Grand potential of free fermions on a three-dimensional net with coordination 6 and 7 at T = 1/2

The infinite net has sites A, B and C in each cell (r₁,r₂,r₃). The bonds are A–B, A–B(−1,0,0), A–B(−1,0,−1), A–C, A–C(0,0,−1), A–C(−1,0,−1), A–C(0,−1,−1), B–C, B–C(0,−1,0), B–C(1,−1,0) and their translates, where a bare letter means cell 0. Spinless fermions hop with the one-particle matrix h, whose elements are −1 on every bond, with site energies −1 on A, C and 1 on B measured from the chemical potential. With Boltzmann's constant 1, bound W = −1/6 − T ln 2 − Ω, where Ω is the grand potential per site.

Bounds are rounded outwards (lower ones down, upper ones up), and the gaps between them come from the printed numbers.

Over h's eigenvalues ε, Ω = ⟨ε⟩/2 − T⟨ln 2cosh(ε/2T)⟩. So W is the mean of g(x) = (1/2) ln cosh(√x) over the spectrum of x = h². As a sum of T ln(1 + x/ν²) over Matsubara frequencies ν, g has derivatives of alternating sign. The largest absolute row sum of h is 8, so x ≤ 64.

Summing the squares in a row of hᵏ gives the diagonal of h²ᵏ.
At A and C, h²: 8×1² = 8; h⁴: 8² + 3×3² + 11×2² + 16×1² = 151; h⁶: 22² + 21² + 20² + 2×19² + 2×17² + 16² + 2×8² + 7×7² + 6×6² + 6×5² + 6×4² + 15×3² + 19×2² + 15×1² = 4040.
At B, h²: 7×1² = 7; h⁴: 7² + 8×2² + 20×1² = 101; h⁶: 4×17² + 2×16² + 2×7² + 2×6² + 2×5² + 8×4² + 18×3² + 24×2² + 19×1² = 2293.

For k = 0, 1, …, the moments mₖ = ⟨xᵏ⟩ begin 1, 23/3, 403/3, 10373/3, 111377, 4068751, 479736889/3, 6582353347. The means of (64 − x)xᵏ begin 169/3, 1069/3, 15419/3, 329741/3, 3059377, 301463303/3.

A Gauss, Radau or Lobatto rule replaces the spectrum by a few weighted nodes with the same moments up to order K, fixing none, one or both ends of x's range as nodes. The others are the roots of a polynomial that is orthogonal under the weight which vanishes at those ends. The rule integrates a Hermite interpolant of g, whose remainder has one sign, so rules with a node at 0 give lower bounds and the others upper bounds.
K = 1: Lobatto gives (169/192) g(0) + (23/192) g(64), so W ≥ 0.437.
   Gauss gives g(23/3), so W ≤ 1.040.
K = 2: Radau gives (680/1209) g(0) + (529/1209) g(403/23), so W ≥ 0.764.
   Radau gives 0.9767 g(1069/169) + 0.02326 g(64) ≈ 0.893 + 0.085, so W ≤ 0.978.
K = 3: Lobatto gives 0.494199 g(0) + 0.498315 g(14.424) + 0.00748568 g(64) ≈ 0 + 0.774 + 0.027, so W ≥ 0.801.
   Gauss, from the roots of 68x² − 2185x + 7617, gives 0.8474 g(3.979) + 0.1526 g(28.15) ≈ 0.5593 + 0.3519, so W ≤ 0.912.
K = 4: Radau, from the roots of 38085x² − 1752347x + 13527832, gives 0.3851 g(0) + 0.553044 g(9.81245) + 0.06188 g(36.20) ≈ 0 + 0.6751 + 0.1647, so W ≥ 0.839.
   Radau, from the roots of 731525x² − 19621659x + 57373784, gives 0.7910 g(3.340) + 0.2061 g(23.48) + 0.002897 g(64) ≈ 0.459 + 0.428 + 0.011, so W ≤ 0.898.
K = 5: Lobatto, from the roots of x² − 41.196x + 285.74, gives 0.35855 g(0) + 0.55769 g(8.828) + 0.082731 g(32.37) + 0.0010240 g(64) ≈ 0 + 0.6360 + 0.2067 + 0.0037, so W ≥ 0.846.
   Gauss, from the roots of 7813885x³ − 447400275x² + 5599031252x − 9842945692, gives 0.63787 g(2.096) + 0.32578 g(14.94) + 0.036354 g(40.22) ≈ 0.258 + 0.517 + 0.103, so W ≤ 0.878.

Gaps are relative to the last row's midpoint, W ≈ 0.863, and some odd K are skipped.
K | W ≥ | W ≤ | gap/W
6 | 0.855 | 0.874 | 2.2%
7 | 0.857 | 0.868 | 1.3%
8 | 0.8603 | 0.8663 | 0.70%
10 | 0.8618 | 0.8640 | 0.25%
12 | 0.86241 | 0.86316 | 0.087%
14 | 0.86262 | 0.86290 | 0.032%
These rules and 14 exact moments took 0.5 s. The high-temperature series begins 23/12 − 403/72 + 10373/270 − 270487/720 ≈ −340.9, with growing terms. Over a range of T, K = 8 gives:
T | W ≥ | W ≤
2 | 0.415737 | 0.415738
1 | 0.65342 | 0.65363
1/2 | 0.8603 | 0.8663
1/4 | 0.986 | 1.014
1/8 | 1.050 | 1.099

Now reverse the hopping's sign on the A–B(−1,0,−1) bonds.
At A, h²: 8×1² = 8; h⁴: 8² + 3² + 7×2² + 18×1² = 119; h⁶: 18² + 2×17² + 2×15² + 2×14² + 9² + 2×6² + 5² + 6×4² + 22×3² + 11×2² + 20×1² = 2280.
At B, h²: 7×1² = 7; h⁴: 7² + 6×2² + 20×1² = 93; h⁶: 16² + 3×15² + 14² + 2×9² + 4×5² + 3×4² + 12×3² + 15×2² + 24×1² = 1629.
At C, h²: 8×1² = 8; h⁴: 8² + 3² + 9×2² + 18×1² = 127; h⁶: 18² + 2×17² + 16² + 3×15² + 14² + 2×7² + 3×5² + 9×4² + 18×3² + 12×2² + 20×1² = 2576.
The moments become 1, 23/3, 113, 6485/3, 146227/3, 3682973/3, …, first differing at m₂. With the same K for both models, it takes K = 6 to prove that this lowers Ω, by W ≥ 0.883 against the old bound, W ≤ 0.874.